Lowest level of a polyomino of 17 squares with free and hard walls

· · A B · C
· · D E F G
H I J K L ·
M N O P Q ·

In the union of these 17 unit squares, a particle has the energy ∫|∇ψ|² + ∮αψ², so that ∂ψ/∂n + αψ = 0 on the boundary. Here α = ∞ (hard, ψ = 0) along the bottom of G; and α = 0 (free, or Neumann) on every other wall. Bound the lowest eigenvalue λ, in the continuum. Which shared edges matter most to the lower bound?

Bounds are rounded outwards (lower ones down, upper ones up). Gaps and losses come from the printed bounds.

Along a straight run of squares, the energy per unit probability is at least the lowest level of an interval with the same length and end coefficients.

direction | runs | length | α at the ends | level ≥
along x | AB | 2 | 0, 0 | 0
along x | C | 1 | 0, 0 | 0
along x | DEFG | 4 | 0, 0 | 0
along x | HIJKL, MNOPQ | 5 | 0, 0 | 0
along y | ADJO, BEKP | 4 | 0, 0 | 0
along y | CG | 2 | 0, ∞ | 0.6168
along y | FLQ | 3 | 0, 0 | 0
along y | HM, IN | 2 | 0, 0 | 0

No square's two runs are cheaper than A's, so slicing gives only λ ≥ 0.

From above, try a piecewise bilinear ψ with these corner values:

 ·  · 14 13 13  3  3
 ·  · 14 13 10  4  2
20 19 16 14 10  0  0
20 19 17 15 11 10  ·
20 19 18 15 13 12  ·

Summed over A to Q, ∫|∇ψ|² = (6 + 36 + 10 + 28 + 76 + 424 + 64 + 6 + 40 + 30 + 102 + 444 + 6 + 16 + 40 + 64 + 30)/6 = 237 and ∫ψ² = (6564 + 5418 + 328 + 7324 + 5008 + 1504 + 112 + 13692 + 11362 + 8664 + 5676 + 2364 + 13692 + 11998 + 9526 + 6592 + 4776)/36 = 9550/3. So λ ≤ 711/9550 ≤ 0.07446.

Hersch's method gives each shared edge its own number p, and adds p∫ψ² over that edge to the energy on one side and −p∫ψ² on the other, which changes nothing in total. Each square then separates into intervals with these Robin coefficients at their ends (α at walls), and λ is at least the lowest square's level. The table gives each interval's two coefficients and its ground state, with rounded constants and coordinates measured within the square, and adds up the exact levels, each rounded down.

square | x ends: ground state | y ends: ground state | level ≥
A | (0, 0.05): cos(0.222x) | (−0.01, 0): cosh(0.100(1−y)) | 0.0491 − 0.0101 = 0.0390
B | (−0.05, 0): cosh(0.225(1−x)) | (0.09, 0): cos(0.296(1−y)) | −0.0509 + 0.0873 = 0.0364
C | (0, 0): 1 | (0.04, 0): cos(0.199(1−y)) | 0.0394
D | (0, 0.09): cos(0.296x) | (−0.06, 0.01): cosh(0.227(1−y) + 0.044) | 0.0873 − 0.0515 = 0.0358
E | (−0.09, 0.32): cos(0.432x + 0.21) | (−0.06, −0.09): cosh(0.390y − 0.16) | 0.1867 − 0.1522 = 0.0345
F | (−0.32, 1.39): sin(0.676(1−x) + 0.45) | (−0.37, 0): cosh(0.648(1−y)) | 0.4570 − 0.4205 = 0.0365
G | (−1.39, 0): cosh(1.53(1−x)) | (∞, −0.04): sin(1.54y) | −2.3333 + 2.3867 = 0.0534
H | (0, 0.04): cos(0.199x) | (0, 0): 1 | 0.0394
I | (−0.04, 0.09): cos(0.214x + 0.19) | (−0.01, 0): cosh(0.100(1−y)) | 0.0456 − 0.0101 = 0.0355
J | (−0.09, 0.11): cos(0.100x + 0.73) | (−0.03, 0.06): cos(0.167y + 0.18) | 0.0100 + 0.0279 = 0.0379
K | (−0.11, 0.17): cos(0.201x + 0.50) | (−0.06, 0.06): exp(−0.06y) | 0.0404 − 0.0036 = 0.0368
L | (−0.17, 0): cosh(0.424(1−x)) | (−0.1, 0.37): cos(0.462y + 0.21) | −0.1801 + 0.2135 = 0.0334
M | (0, 0.04): cos(0.199x) | (0, 0): 1 | 0.0394
N | (−0.04, 0.07): cos(0.164x + 0.24) | (0, 0.01): cos(0.0998y) | 0.0269 + 0.0099 = 0.0368
O | (−0.07, 0.08): cos(0.0662x + 0.81) | (0, 0.03): cos(0.172y) | 0.0043 + 0.0297 = 0.0340
P | (−0.08, 0.06): cosh(0.158(1−x) + 0.40) | (0, 0.06): cos(0.243y) | −0.0250 + 0.0588 = 0.0338
Q | (−0.06, 0): cosh(0.247(1−x)) | (0, 0.1): cos(0.311y) | −0.0613 + 0.0967 = 0.0354

Hence λ ≥ 0.0334, set by L. Subdividing tightens this. Each row below uses the optimal p on its grid for the lower bound, and Rayleigh–Ritz with piecewise biquadratic functions for the upper one. Graded parts grow as 1:3:5:… from both ends.

parts per side | numbers p | functions | lower | upper | gap/upper | time
1 | 23 | 88 | 0.0367 | 0.0611 | 40% | 8 ms
2 equal | 114 | 312 | 0.0420 | 0.0579 | 27% | 20 ms
4 graded | 500 | 1168 | 0.0475 | 0.0547 | 13% | 50 ms
8 graded | 2088 | 4512 | 0.0503 | 0.0535 | 6.0% | 0.2 s
16 graded | 8528 | 17728 | 0.0516 | 0.0530 | 2.6% | 1.0 s

The undivided squares give 0.0367 with optimal p. Here one edge at a time is held at p = 0, a plain Neumann cut, and the others are re-optimized.

edge | size of its best p | λ ≥ | loss
C–G | 0.04 | 0 | 0.0367
F–G | 1.40 | 0 | 0.0367
F–L | 0.38 | 0.0278 | 0.0089
E–F | 0.32 | 0.0285 | 0.0082
K–L | 0.16 | 0.0348 | 0.0019
I–J | 0.09 | 0.0351 | 0.0016
L–Q | 0.11 | 0.0352 | 0.0015
O–P | 0.09 | 0.0354 | 0.0013
B–E | 0.09 | 0.0355 | 0.0012
J–K | 0.10 | 0.0357 | 0.0010
N–O | 0.07 | 0.0358 | 0.0009
D–E | 0.08 | 0.0360 | 0.0007
P–Q | 0.06 | 0.0360 | 0.0007
D–J | 0.06 | 0.0361 | 0.0006

No other edge costs more than the last row.